The spin of four strongly repelling electrons on a seven-site cluster with 10 bonds

The seven sites have one orbital each, and the 10 bonds are 1–2–3–4–5, 1–3, 1–6, 1–7, 2–5, 3–6 and 3–7. The Hamiltonian is H = −t Σ hᵢⱼ + U Σ nᵢ↑nᵢ↓, where hᵢⱼ = Σσ (c†ᵢσ cⱼσ + h.c.) hops along a bond. Here t = −1, so energies are in units of |t|.

This finite Hubbard model holds four electrons, and E(S) is its lowest energy with total spin S. Which spin does the ground state have at large U, and from which U on can that be proved?

Each U that suffices for the proof is rounded up, as are bounds marked ≤. Ratios come from the printed numbers.

The one-electron levels are −2.37950, −1.38287, −0.82770, 0, 0.19231, 1.19056 and 3.20720. The fully polarized state fills the lowest four, for an energy of −4.5901 at any U. Let T be the hopping, P project on states with no doubly occupied site, and Q = 1 − P. At U = ∞ only PTP is left.

S | multiplets in P | in Q | lowest of T | lowest of PTP
0 | 70 | 126 | −7.5247 | −4.72568
1 | 105 | 105 | −6.9696 | −4.70410
2 | 35 | 0 | −4.5901 | −4.59007

The singlet wins at U = ∞, and since that state feels no repulsion, its energy E* ≈ −4.72568 is an upper bound at every U. For another spin, let γ be the height of PTP above E*, and κ the depth of T below E*, so that Q(H − E*)Q ≥ U − κ. With B = QTP, the Schur complement shows that this spin lies above E* once U > κ + ‖B(PTP − E*)⁻¹B†‖, and more crudely once U > κ + ‖B‖²/γ. For S = 1 the crude value is about 2.2439 + 15.34/0.02158. Keeping all of QHQ gives the exact U at which the spin passes E*. Each value is rounded up and verified (0.02 s in all), and covers every larger U. S = 2 has no states in Q, and stays above E*.

S | κ | γ | ‖B‖² | U that suffices: crude | with the resolvent | with all of QHQ
1 | 2.2439 | 0.02158 | 15.34 | 714 | 286 | 281

So the ground state is a singlet for every U ≥ 281. The crude test asks for 2.5 times that, and the resolvent for 1.02 times. The singlet's own energy is lower at finite U, and an upper bound found at one U holds for all smaller U. Using it in place of E* extends the proof a step at a time.

from U | E(0) ≤ | first other spin to reach it | proved down to U
281 | −4.7525 | 1 | 126
126 | −4.7853 | 1 | 75.3
75.3 | −4.8250 | 1 | 50.6
50.6 | −4.8725 | 1 | 36.3
36.3 | −4.9286 | 1 | 27.1
27.1 | −4.9944 | 1 | 20.9
20.9 | −5.0691 | 1 | 16.4
16.4 | −5.1553 | 1 | 13.1

Together these prove S = 0 for all U ≥ 13.1, where we stop. Uncertified values of E(S) − E*, for the spins that depend on U, are:

U | S = 0 | S = 1
10 | −0.663 | −0.550
20 | −0.358 | −0.280
50 | −0.149 | −0.101
100 | −0.075 | −0.039
200 | −0.038 | −0.009
500 | −0.015 | 0.010
1000 | −0.008 | 0.016

Other electron numbers N < 7 go the same way.

N | E* | other S | κ | γ | ‖B‖² | U with the resolvent | with all of QHQ
2 | −4.0715 (S = 0) | 1 | −0.3091 | 0.3091 | 0.00 | 0 | 0
3 | −4.8308 (S = 1/2) | 3/2 | −0.2407 | 0.2407 | 0.00 | 0 | 0
5 | −4.5287 (S = 3/2) | 1/2 | 3.8237 | 0.1736 | 20.27 | 54.3 | 48.7
5 | the same | 5/2 | −0.1309 | 0.1309 | 0.00 | 0 | 0
6 | −3.2072 (S = 3) | 0 | 5.9729 | 0.2235 | 22.73 | 47.5 | 40.4
6 | the same | 1 | 5.1452 | 0.0537 | 21.02 | 107 | 101
6 | the same | 2 | 3.5701 | 0.0296 | 15.44 | 102 | 96.4